Three bosons in a tilted quartic well, in one dimension

Three bosons (ħ = m = 1) move in the continuum on the whole line, in the potential v(x) = 0.05x⁴ − 0.1x² + 0.1x. They have the Rydberg-dressed repulsion w(r) = 1/[1 + r⁶]. E is the lowest level, and E′ the second level.

Bounds, including those on v and orbital energies, are rounded outwards (lower ones down, upper ones up). Gaps come from the printed numbers.

Cutting the line at ±5 with Neumann conditions can only lower E, and v ≥ 28.250 outside. With one, two or three particles out there, their repulsion dropped and the rest bounded as below, the energy is at least 0.701 + 28.250 = 28.951, 0.141 + 2 × 28.250 = 56.641 or 3 × 28.250 = 84.750. So a lower bound for |x| < 5 holds on the whole line, up to 28.951.

Inside the cuts, orbitals 1 to 4 have energies of at least 0.141, 0.676, 1.451, 2.355. Dropping w gives E ≥ 3 × 0.141 = 0.423.

A preliminary trial state gives E ≤ 1.66. Bazley's inequality w ≥ P[P(w + c)⁻¹P]⁻¹P − c holds for any projection P and shift c > 0. If P keeps the orbital products with energy under the cutoff 1.66 + 3c, all others stay at or above 1.66, and a finite matrix gives the bound. Projected singly, the pairs in the orbitals (1,1,1), even or odd under exchange, would trade means for harmonic means:
pair | number | ⟨w⟩ | 1/⟨1/(w + 0.02)⟩ − 0.02
(1,1) even | 3 | 0.542 | 0.086
First order is about 0.423 + 3 × 0.542 ≈ 2.049. The cutoff 1.72 keeps three states and gives 0.956. The best trial state's main configurations in the first eight orbitals have these uncertified weights.
orbitals | energy | in that matrix's lowest state | in the best trial state
(1,1,1) | 3 × 0.141 = 0.423 | 0.9526 | 0.7446
(1,1,3) | 2 × 0.141 + 1.451 = 1.733 | left out | 0.1143
(1,2,2) | 0.141 + 2 × 0.676 = 1.493 | 0.0329 | 0.1007
(1,1,2) | 2 × 0.141 + 0.676 = 0.958 | 0.0144 | 0.0325
(1,3,3) | 0.141 + 2 × 1.451 = 3.043 | left out | 0.0014
(2,3,4) | 0.676 + 1.451 + 2.355 = 4.482 | left out | 0.0009
(3,3,3) | 3 × 1.451 = 4.353 | left out | 0.0009
all others | – | 0.0001 | 0.0047

Rayleigh–Ritz with walls at ±5 gives upper bounds, and gaps are relative to w's effect, 1.23.
c | cutoff | Neumann states | lower | upper | gap | time
0.02 | 1.72 | 3 | 0.95 | 1.89 | 76% | 50 ms
0.5 | 3.16 | 9 | 1.56 | 1.67 | 8.9% | 50 ms
1.5 | 6.16 | 29 | 1.645 | 1.657 | 0.98% | 60 ms
3 | 10.66 | 82 | 1.6510 | 1.6544 | 0.28% | 60 ms
5 | 16.66 | 198 | 1.6526 | 1.6541 | 0.12% | 90 ms
10 | 31.66 | 749 | 1.653668 | 1.653735 | 0.0054% | 0.67 s
So 1.653668 ≤ E ≤ 1.653735. The trial state has ⟨Σw⟩ ≈ 0.926 and largest natural occupations 2.737, 0.227, 0.033, 0.003.

The same method encloses the other states.
state | bound without w (inside the cuts) | main orbitals and weight | lower | upper | minus E
second level | 0.958 | (1,1,2), 69% | 2.352958 | 2.353051 | [0.699223, 0.699383]
third level | 1.493 | (1,2,2), 45% | 2.853808 | 2.853904 | [1.200073, 1.200236]

Other repulsions give:
w | E | E′ − E
0.1/[1 + r⁶] | [0.58377, 0.58378] | [0.54989, 0.54992]
0.25/[1 + r⁶] | [0.80378, 0.80385] | [0.57485, 0.57499]
0.5/[1 + r⁶] | [1.12807, 1.12823] | [0.61992, 0.62029]
1.5/[1 + r⁶] | [2.07190, 2.07273] | [0.75595, 0.75758]